Entropy of a five-state model with exclusions on the square lattice

Each site of the infinite square lattice is in one of the states a, b, c, d, e. Nearest neighbours may not form the pairs be, ce, dd or de, in either order. All allowed configurations have weight 1. Bound κ = lim Z^(1/N), where Z sums these weights on a rectangle of N sites with free boundaries. The entropy per site is ln κ.

Bounds are rounded outwards (lower ones down, upper ones up). Gaps and percentages come from the printed numbers.

Let λₙ and μₙ be the growth factors of Z per row on an open strip and on a cylinder, with rows of n sites. Building Z column by column instead uses a matrix S that is symmetric, because the weights are mirror symmetric. Rayleigh's principle for S, with half of a strip as trial vector, gives κ^(n−m) ≥ λₙ/λₘ for odd m < n, and tr Sⁿ gives κⁿ ≤ μₙ for even n (Calkin–Wilf).

Each growth factor is the top eigenvalue of a transfer matrix T. Rows equivalent under spatial symmetry or exchanging b with c form one class, as do those joined by a slash, which continue alike. Entry (i, j) sums the weights of all rows of class j that can follow one of class i. Rows that are forbidden, or that nothing can follow, are left out.

Strip of 1, on a, b, d, e: T = [1 2 1 1; 1 2 1 0; 1 2 0 0; 1 0 0 1] has the characteristic factor x⁴ − 4x³ − x² + 5x + 2, so λ₁ ≈ 3.8931.
Strip of 2, on aa, ab, ad, ae, bb/bc, bd, ee: T = [1 4 2 2 4 4 1; 1 4 2 1 4 4 0; 1 4 1 1 4 2 0; 1 2 1 2 0 0 1; 1 4 2 0 4 4 0; 1 4 1 0 4 2 0; 1 0 0 2 0 0 1] maps (56, 54, 45, 18, 53, 44, 7) to (793, 768, 635, 252, 750, 617, 99), so 252/18 ≤ λ₂ ≤ 768/54. Numerically, λ₂ ≈ 14.141. Closing it changes nothing, so μ₂ = λ₂.
Cylinder of 3, on aaa, aab, aad, aae, abb/abc, abd, aee, bbb/bbc, bbd/bcd, eee: T = [1 6 3 3 12 12 3 8 12 1; 1 6 3 2 12 12 1 8 12 0; 1 6 2 2 12 8 1 8 8 0; 1 4 2 3 4 4 3 0 0 1; 1 6 3 1 12 12 0 8 12 0; 1 6 2 1 12 8 0 8 8 0; 1 2 1 3 0 0 3 0 0 1; 1 6 3 0 12 12 0 8 12 0; 1 6 2 0 12 8 0 8 8 0; 1 0 0 3 0 0 3 0 0 1] maps (179, 177, 150, 54, 176, 149, 18, 175, 148, 8) to (8991, 8893, 7555, 2711, 8821, 7483, 907, 8767, 7429, 403), so 8767/175 ≤ μ₃ ≤ 907/18. Numerically, μ₃ ≈ 50.179.

Each eigenvalue lies between a Rayleigh quotient and the largest ratio (Tv)ᵢ/vᵢ of a positive vector (Collatz–Wielandt), and what follows uses those enclosures unrounded, or the exact values. The table takes the best m, and gives the least gap so far in ln κ over the entropy, Δ ≈ 1.31 per site. The time at n = 5 includes finding μ₅.
n | m | κ ≥ | κ ≤ | gap/Δ | time
2 | 1 | 3.6323 | 3.7605 | 2.6% | <0.01 s
3 | 1 | 3.6619 | – | 2.0% | <0.01 s
4 | 3 | 3.6931 | 3.6947 | 0.033% | 0.02 s
5 | 3 | 3.6934 | – | 0.027% | 0.06 s
6 | 5 | 3.693740 | 3.693771 | 0.00064% | 0.5 s
7 | 5 | 3.693743 | – | 0.00058% | 0.5 s
8 | 7 | 3.69374729 | 3.69374813 | 1.7×10⁻⁵% | 17 s

Parity matters here: μ₃^(1/3) = 3.6884 is below κ. In ln κ, the row n = 4 lies 0.013% of Δ below the best lower bound and 0.020% above the best upper one, whereas the naive λ₄^(1/4) = 3.726 lies 0.66% above the upper.

Altogether 1.30664146 ≤ ln κ ≤ 1.30664170. Averaging each interaction independently, like Pauling, gives κ ≈ 5 × (18/25)² = 2.5920, whose logarithm lies 27% of Δ below the lower bound.